Bounds on LiH₅⁶⁺ (centred trigonal bipyramid, R = 1.5 bohr) carried over from other molecules

Two electrons move in the continuum around fixed nuclei: H(1) and H(2) are the poles of a trigonal bipyramid and H(3), H(4) and H(5) its equator, all at a distance R from Li at its centre, where R = 1.5. In atomic units Ĥ = h₁ + h₂ + 1/r₁₂, with h = −∇²/2 − 3/r_Li − 1/r_H(1) − 1/r_H(2) − 1/r_H(3) − 1/r_H(4) − 1/r_H(5). Energies omit the nuclear repulsion, 5·3/1.5 + 6·1/2.1213 + 3·1/2.5981 + 1/3 ≈ 14.316. The point group is D3h, with Li at (0, 0, 0), H(1) at (0, 0, 1.50) and H(3) at (1.50, 0, 0) and the others placed by symmetry. How well do certified results for other charges and sizes bound the energy E of its lowest singlet and triplet, with no new integral?

Bounds are rounded outwards (lower ones down, upper ones up), with L/κ and its weighted sum rounded down and the cost of missing charge up. Percentages come from the printed numbers.

Let another molecule have the certified lower bound L, and fit on some of these centres when enlarged κ times. Scaling gives κT − ΣZ/r + 1/r₁₂ ≥ L/κ with its charges Z, where T is the kinetic energy. Averaging over equivalent placings shares those charges out. From a library of solved molecules of comparable charge and size, a linear program picks some, with weights w that use no more repulsion than Ĥ has (Σw ≤ 1), and leave a share t = 1 − Σwκ ≥ 0 of T. If charges totalling z are missing once w is rounded down, they and tT are bounded like a hydrogenic atom, which costs z²/t for singlets and 5z²/(8t) for triplets. Then E is at least Σ wL/κ less that cost. Each row names a molecule, its charges and the centres that it is put on, and κ is the first two centres' distance here over that in the molecule (rounded up if irrational). The linear program is run with molecules of up to two, five and then six centres, and a run is left out if it closes under a tenth of the remaining gap to the direct upper bound below.

singlets of diatomics | L | κ | Z at Li | Z at H(1) | Z at H(3) | L/κ | w
Li₂⁴⁺ (3, 3) on Li, H(1) | −11.539 | 1.5/2 = 0.75 | 3 | 1.5 | 0 | −15.386 | 0.062
Li₂⁴⁺ (3, 3) on Li, H(3) | −11.539 | 1.5/2 = 0.75 | 3 | 0 | 1 | −15.386 | 0.333
Be₂⁶⁺ (4, 4) on Li, H(1) | −20.757 | 1.5/1.5 = 1 | 4 | 2 | 0 | −20.757 | 0.207
B₂⁸⁺ (5, 5) on Li, H(1) | −32.327 | 1.5/1.25 = 1.2 | 5 | 2.5 | 0 | −26.940 | 0.196
B₂⁸⁺ (5, 5) on H(3), H(4) | −29.508 | 2.598076/2 ≈ 1.29904 | 0 | 0 | 10/3 | −22.716 | 0.2
weighted sum |  | 0.998258 | 2.993 | 0.997 | 2999/3000 | −20.1977 | 0.998

With z = 0.007 + 2·0.003 + 3·1/3000 and t = 0.001742, E ≥ −20.1977 − 0.1126 = −20.3103.

singlets of up to four centres | L | κ | Z at Li | Z at H(1) | Z at H(3) | L/κ | w
BeHe₂⁶⁺ (2, 4, 2) on H(1), Li, H(2) | −21.724 | 1.5/1 = 1.5 | 4 | 2 | 0 | −14.483 | 1/22
Be₃¹⁰⁺ (4, 4, 4) on H(1), Li, H(2) | −27.140 | 1.5/1.25 = 1.2 | 4 | 4 | 0 | −22.617 | 5/22
He₄⁶⁺ (2, 2, 2, 2) on Li, H(3), H(4), H(5) | −9.140 | 1.5/2 = 0.75 | 2 | 0 | 2 | −12.187 | 3/11
LiH₃⁴⁺ (3, 1, 1, 1) on Li, H(3), H(4), H(5) | −11.286 | 1.5/1.5 = 1 | 3 | 0 | 1 | −11.286 | 5/11
weighted sum |  | 1 | 3 | 1 | 1 | −14.2523 | 1

No charge is missing, so E ≥ −14.2523. From above, the library's best singlet trial function for this shape, that of HeH₅⁵⁺ (2, 1, 1, 1, 1, 1) on Li, H(1), H(2), H(3), H(4), H(5), with κ = 0.75, has T ≤ 3.001, 1/r₁₂ ≤ 0.968 and Σ1/r ≥ 3.417 at Li, 1.009 at H(1)/H(2) and 1.004 at H(3)/H(4)/H(5), so E ≤ 3.001/0.75² + (0.968 − 3·3.417 − 2·1.009 − 3·1.004)/0.75 ≤ −13.748.

triplets of diatomics | L | κ | Z at Li | Z at H(1) | Z at H(3) | L/κ | w
Li₂⁴⁺ (3, 3) on Li, H(1) | −11.508 | 1.5/2 = 0.75 | 3 | 1.5 | 0 | −15.344 | 0.062
Li₂⁴⁺ (3, 3) on Li, H(3) | −11.508 | 1.5/2 = 0.75 | 3 | 0 | 1 | −15.344 | 0.333
Be₂⁶⁺ (4, 4) on Li, H(1) | −20.686 | 1.5/1.5 = 1 | 4 | 2 | 0 | −20.686 | 0.207
B₂⁸⁺ (5, 5) on Li, H(1) | −32.235 | 1.5/1.25 = 1.2 | 5 | 2.5 | 0 | −26.863 | 0.196
B₂⁸⁺ (5, 5) on H(3), H(4) | −29.508 | 2.598076/2 ≈ 1.29904 | 0 | 0 | 10/3 | −22.716 | 0.2
weighted sum |  | 0.998258 | 2.993 | 0.997 | 2999/3000 | −20.1513 | 0.998

With z = 0.007 + 2·0.003 + 3·1/3000 and t = 0.001742, E ≥ −20.1513 − 0.0704 = −20.2217.

triplets of up to four centres | L | κ | Z at Li | Z at H(1) | Z at H(3) | L/κ | w
BeHe₂⁶⁺ (2, 4, 2) on H(1), Li, H(2) | −15.470 | 1.5/1.5 = 1 | 4 | 2 | 0 | −15.470 | 0.187
He₄⁶⁺ (2, 2, 2, 2) on Li, H(3), H(4), H(5) | −8.758 | 1.5/2 = 0.75 | 2 | 0 | 2 | −11.678 | 0.437
LiHe₂H⁶⁺ (3, 2, 2, 1) on Li, H(1), H(2), H(3) | −13.563 | 1.5/1.25 = 1.2 | 3 | 2 | 1/3 | −11.303 | 0.249
BeH₃⁵⁺ (4, 1, 1, 1) on Li, H(1), H(2), H(3) | −14.078 | 1.5/1.25 = 1.2 | 4 | 1 | 1/3 | −11.732 | 0.124
weighted sum |  | 0.96235 | 2.865 | 0.996 | 599/600 | −12.2654 | 0.997

With z = 0.135 + 2·0.004 + 3·1/600 and t = 0.03765, E ≥ −12.2654 − 0.3637 = −12.6291.

triplets of up to six centres | L | κ | Z at Li | Z at H(1) | Z at H(3) | L/κ | w
HeH₅⁵⁺ (2, 1, 1, 1, 1, 1) on Li, H(1), H(2), H(3), H(4), H(5) | −6.867 | 1.5/2 = 0.75 | 2 | 1 | 1 | −9.156 | 1
weighted sum |  | 0.75 | 2 | 1 | 1 | −9.1560 | 1

With z = 1 and t = 0.25, E ≥ −9.1560 − 2.5000 = −11.6560. From above, the library's best triplet trial function for this shape, that of HeH₅⁵⁺ (2, 1, 1, 1, 1, 1) on Li, H(1), H(2), H(3), H(4), H(5), with κ = 0.75, has T ≤ 2.799, 1/r₁₂ ≤ 0.520 and Σ1/r ≥ 2.536 at Li, 1.215 at H(1)/H(2) and 0.893 at H(3)/H(4)/H(5), so E ≤ 2.799/0.75² + (0.520 − 3·2.536 − 2·1.215 − 3·0.893)/0.75 ≤ −11.286.

Solving this system directly shows the losses. In brackets is each bound's distance from the direct upper bound, relative to the ionization energy (the ion's ground energy, from a separate trial function, less this level's upper bound: −7.834 + 13.943 = 6.109 for ¹A₁′, −7.834 + 11.390 = 3.556 for ³A₂″):

spin | direct enclosure | direct, without electron repulsion | carried lower bounds | carried upper bound
singlet | [−13.9437736, −13.9437443] | −15.676 (28%) | −20.3103 (104%), −14.2523 (5.1%) | −13.748 (3.2%)
triplet | [−11.391152, −11.390963] | −12.166 (22%) | −20.2217 (248%), −12.6291 (35%), −11.6560 (7.5%) | −11.286 (3.0%)

The carried bounds alone put the triplet at least 2.0920 above the singlet.